Seven strictly correlated electrons in a dome-shaped cloud with a power-law core

In continuous three-dimensional space, seven electrons have a density ρ that is the sum of a part ∝ (1 + r²/4)⁻⁴, holding 0.5, and a part ∝ (1 − r²/36) for r < 6, holding 6.5. Pairs at distance d repel with w = 1/d. V is the least mean repulsion of any plan, a joint distribution of the 7 positions with density ρ.

Bounds on V are rounded outwards (lower ones down, upper ones up), and percentages come from the printed numbers unless stated otherwise.

A first bound uses only ∫r²ρ = 0.5·4 + 6.5·(108/7) = 716/7. As Σ_{i<j} d² = 7Σ|r_i|² − |Σr_i|², the mean d² of the 21 pairs is at most (1/3)·(716/7) ≈ 34.1, and since w is falling and convex in d², V is at least 21 times w at that d²: V ≥ 3.59.

Upper bounds. The mean number N(r) within r is 1, 2, … at r = 2.08, 2.88, 3.48, 3.99, 4.48, 5.01. Cut ρ into 1400 thin shells of equal weight, deal them into 200 equally likely configurations, optimize each one's angles and rotate it at random. Placing electrons at N(r) = t, 1 + t, 2 + t, … for 0 < t < 1 gives V ≤ 4.0031, the zigzag t, 2 − t, 2 + t, 4 − t, 4 + t, … gives 3.9867, and annealing the deal gives 3.9831 (4 s).

Lower bounds. Suppose w ≥ g = u(r) + u(r′) + Σ_{l≤L} K_l(r, r′) P_l(cos θ) at all radii and mutual angles θ, where each kernel K_l is positive semidefinite. Summed over all pairs and self-pairs, its term is a sum of squared multipole moments, which average at least those of ρ (zero for l > 0). So V ≥ 6∫ρu + ½∬ρρK₀ − ½Σ∫ρK_l(r, r). A semidefinite program finds g in 18 radial splines, and interval arithmetic checks it everywhere, lowering it slightly where needed. Gaps to the best plan are relative to its repulsion:
L | unknowns | V ≥ | gap | time | g at r = r′ = 3.7
0 | 171 | 3.0927 | 22% | 5 s | 0.135
1 | 342 | 3.8872 | 2.4% | 8 s | 0.189 + 0.075 cos θ
2 | 513 | 3.9765 | 0.17% | 12 s | 0.205 + 0.097 cos θ + 0.028 P₂
3 | 684 | 3.9784 | 0.12% | 12 s | 0.210 + 0.106 cos θ + 0.038 P₂ + 0.006 P₃
4 | 855 | 3.9785 | 0.12% | 16 s | 0.210 + 0.106 cos θ + 0.038 P₂ + 0.006 P₃
Terms of g under 0.0005 in size are left out.

So 3.9785 ≤ V ≤ 3.9831. What follows is uncertified. In the best plan, multipole fluctuations account for 19% of the unrounded gap (l = 1), 6% (l = 2) and 11% (l = 3). The rest is any other l, w − g on the plan's pairs, and discretization.

The bound's derivative approximates the Kantorovich potential v = δV/δρ; a trap −v would balance the repulsion. The last three columns are averages over the best plan, for an electron at r and for the count within r:
r | N(r) | ρ | v − v(5.6) | r² × outward force | distance to nearest neighbour | count's variance
1 | 0.20 | 0.038 | 0.720 | 0.09 | 4.0 | 0.16
1.6 | 0.57 | 0.024 | 0.651 | 0.34 | 3.8 | 0.24
2.3 | 1.23 | 0.017 | 0.540 | 0.96 | 3.7 | 0.18
2.8 | 1.88 | 0.015 | 0.451 | 1.44 | 3.9 | 0.69
3.2 | 2.51 | 0.013 | 0.379 | 1.84 | 4.0 | 0.71
3.6 | 3.23 | 0.012 | 0.307 | 2.25 | 4.0 | 0.43
3.9 | 3.81 | 0.010 | 0.256 | 2.56 | 4.4 | 0.15
4.2 | 4.42 | 0.0092 | 0.206 | 2.86 | 4.4 | 0.27
4.5 | 5.03 | 0.0079 | 0.157 | 3.17 | 4.2 | 0.47
4.9 | 5.80 | 0.0060 | 0.0967 | 3.54 | 4.4 | 0.81
5.3 | 6.45 | 0.0040 | 0.0402 | 3.88 | 4.7 | 0.35
5.6 | 6.80 | 0.0023 | 0 | 4.09 | 4.9 | 0.16

How closely the rounded series for g follow w at r = r′ = 3.7 (rounded and not yet lowered, they can slightly exceed it):
θ | w | L = 1 | L = 2 | L = 4
15° | 1.035 | 0.261 | 0.324 | 0.351
30° | 0.522 | 0.254 | 0.307 | 0.327
45° | 0.353 | 0.242 | 0.281 | 0.293
60° | 0.270 | 0.227 | 0.250 | 0.256
75° | 0.222 | 0.208 | 0.219 | 0.220
90° | 0.191 | 0.189 | 0.191 | 0.191
105° | 0.170 | 0.170 | 0.169 | 0.169
120° | 0.156 | 0.152 | 0.153 | 0.155
150° | 0.140 | 0.124 | 0.138 | 0.140
180° | 0.135 | 0.114 | 0.136 | 0.136

Each program's dual is a relaxed pair distribution. In any plan 7 + 2⟨Σ_{i<j} P_l(cos θ)⟩ is a mean square, but these distributions need to keep it nonnegative only for l ≤ L:
l | L = 1 | L = 2 | L = 4 | plan
1 | 0.1 | 0.2 | 0.3 | 0.3
2 | −11 | 0.3 | 0.4 | 0.4
3 | 15 | −3 | 0.5 | 0.8
4 | 17 | 25 | 20 | 17
5 | −1.4 | 0.4 | 2.1 | 4
6 | 2.5 | 9 | 9 | 7

Some of the plan's configurations, as radii and angles from the outermost, with their repulsion before rounding:
4.6 at 0°, 4.5 at 96°, 4.5 at 96°, 3.5 at 88°, 3.5 at 88°, 3.4 at 175°, 0.77 at 55°: repulsion 4.00
4.9 at 0°, 4.9 at 103°, 4.5 at 98°, 3.4 at 87°, 3.1 at 83°, 3.1 at 172°, 1.2 at 57°: repulsion 4.00
5.4 at 0°, 4.9 at 112°, 4.3 at 99°, 3.7 at 88°, 3.1 at 79°, 2.5 at 169°, 1.5 at 49°: repulsion 3.98
5.7 at 0°, 4.9 at 120°, 4.1 at 97°, 3.8 at 90°, 2.9 at 74°, 2.2 at 166°, 1.8 at 51°: repulsion 3.96
5.6 at 0°, 5.3 at 126°, 4.0 at 93°, 4.0 at 92°, 2.5 at 69°, 2.3 at 164°, 2.0 at 61°: repulsion 3.97